A wire network of eight cells at flux 1/6 per square

1 2 3 4 4
5 2 3 3 3
6 2 7 8 8

Equal digits mark the unit squares of one cell, and thin wires follow the cells' outlines. With f = 1/6 flux quanta per square, bound the lowest eigenvalue λ of (−i d/ds − a)², where a is the vector potential along a wire and junctions are Kirchhoff. In a superconductor, λ sets the Little–Parks shift of Tc.

Bounds are rounded outwards (lower ones down, upper ones up). Percentages come from the printed bounds.

From the picture's lower left corner, the junctions are at A(1, 3), B(2, 3), C(3, 3), D(0, 2), E(1, 2), F(5, 2), G(0, 1), H(1, 1), I(2, 1), J(3, 1), K(5, 1), L(1, 0), M(2, 0), N(3, 0). A ring of length P whose flux is δ from an integer costs at least (2πδ/P)². Share out each wire's kinetic energy among rings:

cells enclosed | wires | P | flux | level | share | share×level ≥
1 | AD AE DE | 4 | 1/6 | π²/144 | 1/6 | 0.0114
2 | AB AE BI EH HL IM LM | 8 | 1/2 | π²/64 | 1/3 | 0.0514
3 | BC BI CF′ FK IJ JK | 10 | 2/3 | π²/225 | 1/3 | 0.0146
4 | CF CF′ | 6 | 1/3 | π²/81 | 1/3 | 0.0406
6 | GH GL HL | 4 | 1/6 | π²/144 | 1/6 | 0.0114
7 | IJ IM JN MN | 4 | 1/6 | π²/144 | 1/6 | 0.0114
8 | JK JN KN | 6 | 1/3 | π²/81 | 1/3 | 0.0406
1, 5 | AD AE DG EH GH | 6 | 1/3 | π²/81 | 1/3 | 0.0406
5, 6 | DE DG EH GL HL | 6 | 1/3 | π²/81 | 1/3 | 0.0406
7, 8 | IJ IM JK KN MN | 8 | 1/2 | π²/64 | 1/6 | 0.0257
2, 3, 5, 7 | AB AE BC CF′ DE DG FK GH HL JK JN LM MN | 16 | 3/2 | π²/256 | 1/6 | 0.0064
3, 4, 7, 8 | BC BI CF FK IM KN MN | 12 | 3/2 | π²/144 | 1/3 | 0.0228
1, 2, 3, 4, 5, 6, 7, 8 | AB AD BC CF DG FK GL KN LM MN | 16 | 5/2 | π²/256 | 1/6 | 0.0064

No wire's shares may exceed 1 in all, and each wire collects share×level from every ring through it. The phase θ is for later.

wire | cells beside it | ℓ | θ = 2πf∫x dy | share used | cost per probability
AB | 2 | 1 | 0 | 2/3 | 0.0514 + 0.0064 + 0.0064 = 0.0642
AD | 1 | 2 | 0 | 2/3 | 0.0114 + 0.0406 + 0.0064 = 0.0584
AE | 1, 2 | 1 | −π/3 | 1 | 0.0114 + 0.0514 + 0.0406 + 0.0064 = 0.1098
BC | 3 | 1 | 0 | 1 | 0.0146 + 0.0064 + 0.0228 + 0.0064 = 0.0502
BI | 2, 3 | 2 | −4π/3 | 1 | 0.0514 + 0.0146 + 0.0228 = 0.0888
CF | 4 | 3 | −5π/3 | 5/6 | 0.0406 + 0.0228 + 0.0064 = 0.0698
CF′ | 3, 4 | 3 | −π | 5/6 | 0.0146 + 0.0406 + 0.0064 = 0.0616
DE | 1, 5 | 1 | 0 | 2/3 | 0.0114 + 0.0406 + 0.0064 = 0.0584
DG | 5 | 1 | 0 | 1 | 0.0406 + 0.0406 + 0.0064 + 0.0064 = 0.0940
EH | 2, 5 | 1 | −π/3 | 1 | 0.0514 + 0.0406 + 0.0406 = 0.1326
FK | 3 | 1 | −5π/3 | 1 | 0.0146 + 0.0064 + 0.0228 + 0.0064 = 0.0502
GH | 5, 6 | 1 | 0 | 2/3 | 0.0114 + 0.0406 + 0.0064 = 0.0584
GL | 6 | 2 | 0 | 2/3 | 0.0114 + 0.0406 + 0.0064 = 0.0584
HL | 2, 6 | 1 | −π/3 | 1 | 0.0514 + 0.0114 + 0.0406 + 0.0064 = 0.1098
IJ | 3, 7 | 1 | 0 | 2/3 | 0.0146 + 0.0114 + 0.0257 = 0.0517
IM | 2, 7 | 1 | −2π/3 | 1 | 0.0514 + 0.0114 + 0.0257 + 0.0228 = 0.1113
JK | 3, 8 | 2 | 0 | 1 | 0.0146 + 0.0406 + 0.0257 + 0.0064 = 0.0873
JN | 7, 8 | 1 | −π | 2/3 | 0.0114 + 0.0406 + 0.0064 = 0.0584
KN | 8 | 3 | −5π/3 | 1 | 0.0406 + 0.0257 + 0.0228 + 0.0064 = 0.0955
LM | 2 | 1 | 0 | 2/3 | 0.0514 + 0.0064 + 0.0064 = 0.0642
MN | 7 | 1 | 0 | 1 | 0.0114 + 0.0257 + 0.0064 + 0.0228 + 0.0064 = 0.0727

The cheapest wire bounds the whole, so λ ≥ 0.0502, set by BC and FK. From above, London's trial state has constant modulus. If its phase winds (0, 1, 1, 0, 0, 0, 0, 0) times around the cells, its loop currents 2πj obey Kirchhoff's equations, with lengths as resistances and winding − flux as the source:

4j₁ − j₂ − j₅ = −1/6
−j₁ + 8j₂ − 2j₃ − j₅ − j₆ − j₇ = 1 − 1/2
−2j₂ + 10j₃ − 3j₄ − j₇ − 2j₈ = 1 − 2/3
−3j₃ + 6j₄ = −1/3
−j₁ − j₂ + 4j₅ − j₆ = −1/6
−j₂ − j₅ + 4j₆ = −1/6
−j₂ − j₃ + 4j₇ − j₈ = −1/6
−2j₃ − j₇ + 6j₈ = −1/3

Thus j ≈ (−0.04458, 0.04183, 0.01038, −0.05037, −0.05350, −0.04458, −0.04345, −0.05934), and Σj×(right side) ≈ 0.09196. Times 4π², over the total length 31, this gives λ ≤ 0.1172. The windings (0, 1, 1, 0, 0, 0, 0, 1) give the next-lowest value, 0.2201.

Solving on each wire gives an exact count. The levels below k² number Σ⌊kℓ/π⌋ plus the negative pivots of the Hermitian matrix with diagonal Σ cot kℓ and off-diagonals −Σexp(iθ)/sin kℓ.

Here every kℓ is below π, so only the pivots count.

k | pivots, A to N | count
0.3365 | 6.97, 5.66, 2.49, 6.46, 4.74, 3.52, 4.94, 4.14, 5.87, 5.41, 1.51, 3.41, 3.94, 0.0019 | 0
0.3366 | 6.97, 5.65, 2.49, 6.46, 4.74, 3.52, 4.93, 4.14, 5.86, 5.41, 1.50, 3.41, 3.94, −0.0047 | 1

The count gives 0.113232 ≤ λ ≤ 0.113300. The rings reach 44% of that upper bound, and London's exceeds it by 3.4%.

The three methods at this and other fields:

flux f | rings' bound, best shares | λ | London's bound | windings
1/16 | 0.0281 | 0.0616 to 0.0618 | 0.0754 | (0, 0, 0, 0, 0, 0, 0, 0)
1/8 | 0.0512 | 0.104 to 0.105 | 0.120 | (0, 0, 1, 0, 0, 0, 0, 0)
1/6 | 0.0533 | 0.113232 to 0.113300 | 0.118 | (0, 1, 1, 0, 0, 0, 0, 0)
3/16 | 0.0573 | 0.131 to 0.132 | 0.139 | (0, 1, 1, 0, 0, 0, 0, 0)
1/4 | 0.0745 | 0.186 to 0.187 | 0.214 | (0, 1, 1, 0, 0, 0, 0, 1)
3/8 | 0.0610 | 0.130 to 0.131 | 0.277 | (0, 1, 1, 1, 1, 0, 0, 1)
1/2 | 0.0318 | 0.0724 to 0.0725 | 0.277 | (0, 2, 2, 1, 1, 0, 0, 1)